Lower bounds from smaller clusters, for charges (+5, −1, −1, −1, −2) of masses (5, 3, 1, 1, 1)

Five point charges move in continuous three-dimensional space, with H = Σ pᵢ²/2mᵢ + Σᵢ<ⱼ qᵢqⱼ/rᵢⱼ and ħ = 1. Particles 1 to 5 have charges +5, −1, −1, −1, −2 and masses 5, 3, 1, 1, 1. E is the bottom of the spectrum, at zero total momentum, with identical particles symmetric in space. Labels such as 12 name groups of particles. Bound E by splitting H.

Bounds are rounded outwards (lower ones down, upper ones up). Gaps, and percentages of them, come from the printed numbers.

If H is split into pieces, E is at least the sum of their ground energies. An attraction −g/r with kinetic energy νk²/2, where the momentum k is conjugate to the separation, has the ground energy −g²/(2ν). An isolated pair has ν = 1/mᵢ + 1/mⱼ:
attracting pairs | g | ν | energy alone
12 | 5 | 8/15 | −23.44
13, 14 | 5 | 1.2 | −10.42
15 | 10 | 1.2 | −125/3

Drop the repulsions (23, 24, 25, 34, 35, 45) and divide each particle's kinetic energy equally among its attractions. Rounded down, the pairs get ν₁₂ = 0.3833; ν₁₃ = ν₁₄ = ν₁₅ = 1.05, so E ≥ −½[25/0.3833 + 2 × 25/1.05 + 100/1.05] ≥ −104.05. Better, particle 1 gives 0.89 to 12 and 0.11 to 15. Then ν₁₂ = 0.5113; ν₁₃ = ν₁₄ = 1; ν₁₅ = 1.022, and E ≥ −½[25/0.5113 + 2 × 25/1 + 100/1.022] ≥ −98.38.

At zero total momentum p₁ can be eliminated, and any combination Σcₙpₙ with cⱼ − cᵢ = 1 (and c₁ = 0) is conjugate to the separation of i and j. A semidefinite program picks
k₁₂ = p₂ + 0.243p₃ + 0.243p₄ + 0.14p₅, ν₁₂ = 0.514
k₁₃ = 0.049p₂ + p₃ + 0.066p₄ + 0.032p₅, ν₁₃ = 1.146
k₁₄ = 0.049p₂ + 0.066p₃ + p₄ + 0.032p₅, ν₁₄ = 1.146
k₁₅ = 0.105p₂ + 0.12p₃ + 0.12p₄ + p₅, ν₁₅ = 1.186
To three decimals, Σνk² is 0.533p₂² + 1.198p₃² + 1.198p₄² + 1.198p₅² + 0.399p₂·p₃ + 0.399p₂·p₄ + 0.4p₂·p₅ + 0.397p₃·p₄ + 0.398p₃·p₅ + 0.398p₄·p₅, and twice the kinetic energy is 0.533p₂² + 1.2p₃² + 1.2p₄² + 1.2p₅² + 0.4p₂·p₃ + 0.4p₂·p₄ + 0.4p₂·p₅ + 0.4p₃·p₄ + 0.4p₃·p₅ + 0.4p₄·p₅. Unrounded, the latter minus the former is positive semidefinite. So E ≥ −½[25/0.514 + 2 × 25/1.146 + 100/1.186] ≥ −88.30.

A triple can also keep part of a repulsion. Each takes a positive part of the kinetic form, which fixes its three ν (rounded here, with their shares of the isolated values; the rest of each is spent in triples that lack that pair). Its energy is at least inf (hφ)/φ for its Hamiltonian h and any φ > 0 (Barta). Here log φ is a polynomial of 255 terms in compactified distances, and Bernstein expansions verify the infimum. With optimized shares:
123 (and likewise 124): potential −0.775/r₁₂ − 1.3/r₁₃ + 1/r₂₃, with ν₁₂ = 0.08904 (17%), ν₁₃ = 0.26306 (22%), ν₂₃ = 0.22505 (17%). Its pair 12 alone would have −3.373, and the triple is above −3.694.
125: potential −3.45/r₁₂ − 5.7/r₁₅ + 2/r₂₅, with ν₁₂ = 0.3529 (66%), ν₁₅ = 0.6618 (55%), ν₂₅ = 0.6992 (52%). Its pair 15 alone would have −24.55, and the triple is above −31.338.
134: potential −1.05/r₁₃ − 1.05/r₁₄ + 1/r₃₄, with ν₁₃ = 0.3493 (29%), ν₁₄ = 0.3493 (29%), ν₃₄ = 0.4574 (23%). Its pair 13 alone would have −1.578, and the triple is above −1.708.
135 (and likewise 145): potential −2.65/r₁₃ − 2.15/r₁₅ + 2/r₃₅, with ν₁₃ = 0.5568 (46%), ν₁₅ = 0.2688 (22%), ν₃₅ = 0.6061 (30%). Its pair 15 alone would have −8.598, and the triple is above −9.269.
So E ≥ −2 × 3.694 − 31.338 − 1.708 − 2 × 9.269 ≥ −58.98.

From above, 300 correlated Gaussians give E ≤ −58.23, in ball arithmetic. Relative to that energy:
pieces | E ≥ | gap | seconds
pairs, equal shares | −104.05 | 79% | –
pairs, tuned shares | −98.38 | 69% | –
pairs, mixed momenta | −88.30 | 52% | 0.03
triples | −58.98 | 1.3% | 66
Thus −58.98 ≤ E ≤ −58.23, from the row for triples. Triples close 98% of the gap that pairs leave.

The rest is uncertified. The triples' own trial energies add up to −58.76, so up to about 29% of their gap comes from bounding them, and the rest from the splitting. With the repulsions dropped, the best triples would give about −88.0. In the Gaussian state the repulsion is 3.60 (23, 24), 9.80 (25), 1.08 (34) and 7.00 (35, 45), or 71% of the pairs' gap of 30.07. Each triple's mean in that state exceeds its bound. The last column is the loss, relative to |E|, of the best splitting without that triple and its copies.
triple | mean | excess, over all copies | loss without it
123 (×2) | −3.597 | 0.194 | 7.4%
125 | −31.149 | 0.189 | 18%
134 | −1.621 | 0.087 | 2.0%
135 (×2) | −9.135 | 0.268 | 16%

The relaxations' optimal ⟨1/r⟩, beside the Gaussian state's:
pairs | coupling | pairs' optimum | triples' optimum | Gaussians
12 | −5 | 9.73 | 8.2 | 8.31
13, 14 | −5 | 4.36 | 2.1 | 1.97
15 | −10 | 8.43 | 7.6 | 7.67
23, 24 | +1 | dropped | 1.8 | 1.80
25 | +2 | dropped | 4.7 | 4.90
34 | +1 | dropped | 1.0 | 1.08
35, 45 | +2 | dropped | 1.8 | 1.75